Temple's bound with a proved gap for a 12-site piece of the triangular lattice in the Hubbard model

The sites, with one orbital each, lie on a triangular grid:

 1   2
   3   4   5       6
         7   8   9  10
          11      12

The 18 nearest-neighbour bonds are 1–2–3–4–5, 7–8–9–10, 1–3, 2–4, 4–7, 5–7, 5–8, 6–9, 6–10, 7–11, 8–11, 9–12 and 10–12. The Hamiltonian is H = −t Σ hᵢⱼ + U Σ nᵢ↑nᵢ↓, where hᵢⱼ = Σσ (c†ᵢσ cⱼσ + h.c.) hops along a bond. Here t = 1 and U = 6, so energies are in units of t.

With five electrons and total spin 1/2, this finite lattice model has 8,580 multiplets, with energies E₀ ≤ E₁ ≤ …. We bound E₀ from both sides, using only products of the Hamiltonian with vectors.

Bounds are rounded outwards: lower ones (including Temple's ρ) down, and upper ones (the mean energies) up. Differences and percentages come from the printed numbers.

Temple's inequality says that a state with mean energy m and variance σ² gives E₀ ≥ m − σ²/(ρ − m), provided that m < ρ ≤ E₁. It follows from ⟨(H − E₀)(H − ρ)⟩ ≥ 0. A Ritz value for E₁ is an upper bound, so it can't serve as ρ. But the repulsion is positive, so no level Eⱼ falls as U grows, and at U = 0 all are known. The one-electron levels are −3.2686, −2.6619, −2.1889, −0.5078, 0, 0.2501, 0.6893, 1, 1.2640, 1.4717, 1.7881 and 2.1640. Listing their occupations from the lowest up, the free doublets begin:

level | occupations | energy
E₀ | 221 | −14.0499
E₁ | 212 | −13.5769
E₂ | 122 | −12.9702
E₃ | 2201 | −12.3688
E₄–E₅ | 2111 | −11.8958

The free E₁ gives ρ = −13.577, but at U = 6 the best trial state has m = −12.181738, which is above it. So start from E₄ ≥ −11.896 and raise U in steps, with the start and the steps planned from the numerical low spectrum up to the final U. Eⱼ ≥ x means that at most j levels lie below x, so finding i of them in a window under x leaves at most j − i below the window, there and at all larger U. Residuals verify each value to 10⁻⁴ (0.09 s in all, without the planning).

U | known | eigenvalues found below that | conclusion
1 | E₄ ≥ −11.896 | −11.9106 | E₃ ≥ −11.911
2.6 | E₃ ≥ −11.911 | −11.93391 | E₂ ≥ −11.935
4.9 | E₂ ≥ −11.935 | −11.9548 | E₁ ≥ −11.955

So ρ = −11.955 is valid at U = 6, whereas such a chain from E₂ or E₃ is estimated to end near −12.98 or −12.38. The trial states are Lanczos vectors grown from the free ground doublet, which has Σ⟨nᵢ↑nᵢ↓⟩ = 0.0146 + 2×0.0447 + 0.0582 + 0.0319 + 2×0.0247 + 0.0626 + 0.0529 + 0.0968 + 0.0653 + 0.0105 = 0.5316, and so m ≈ −14.0499 + 6×0.5316. The tridiagonal matrix begins with −10.86, −0.55, 7.39, −2.30, 2.34 on its diagonal and 3.71, 4.11, 6.40, 4.57 beside it. Lehmann's bound is Temple's for the vector of the same Krylov space that makes it highest. Widths are shares of the 1.32 that m gains in all.

Lanczos steps | m ≥ E₀ | σ² | ρ − m | Temple | width | Lehmann | width
0 | −10.860 | 13.8 | −1.095 | no bound | – | no bound | –
1 | −12.0588 | 1.59 | 0.1038 | −27.4 | 1162% | −26.8 | 1117%
2 | −12.1455 | 0.193 | 0.1905 | −13.16 | 77% | −13.05 | 69%
3 | −12.170 | 0.0682 | 0.215 | −12.49 | 24% | −12.40 | 17%
4 | −12.1764 | 0.02185 | 0.2214 | −12.276 | 7.5% | −12.245 | 5.2%
6 | −12.1793 | 0.00490 | 0.2243 | −12.202 | 1.7% | −12.191 | 0.89%
8 | −12.1802 | 0.00319 | 0.2252 | −12.195 | 1.1% | −12.1844 | 0.32%
10 | −12.1810 | 0.00256 | 0.2260 | −12.193 | 0.91% | −12.1831 | 0.16%
12 | −12.18156 | 0.000804 | 0.22656 | −12.1852 | 0.28% | −12.18247 | 0.069%
15 | −12.181709 | 0.000119 | 0.226709 | −12.18224 | 0.040% | −12.18191 | 0.015%
20 | −12.181738 | 0.0000073 | 0.226738 | −12.181771 | 0.0025% | −12.181751 | 0.00098%

Taking E₀ ≈ −12.181738, after three steps the upper bound is off by 0.012 and Temple's by 0.31. The inequality allows the admixed states to sit at ρ, 0.227 above E₀, while their typical excitation energy σ²/(m − E₀) is 0.0682/0.012 ≈ 5.7. The numerical E₁ ≈ −11.755 in place of ρ would narrow Temple's last bracket by a factor of 1.88. Temple's last bound is −12.181771, and Lehmann's best gives −12.181751 ≤ E₀ ≤ −12.181738. This doublet is nondegenerate, with the next at least 0.226738 higher.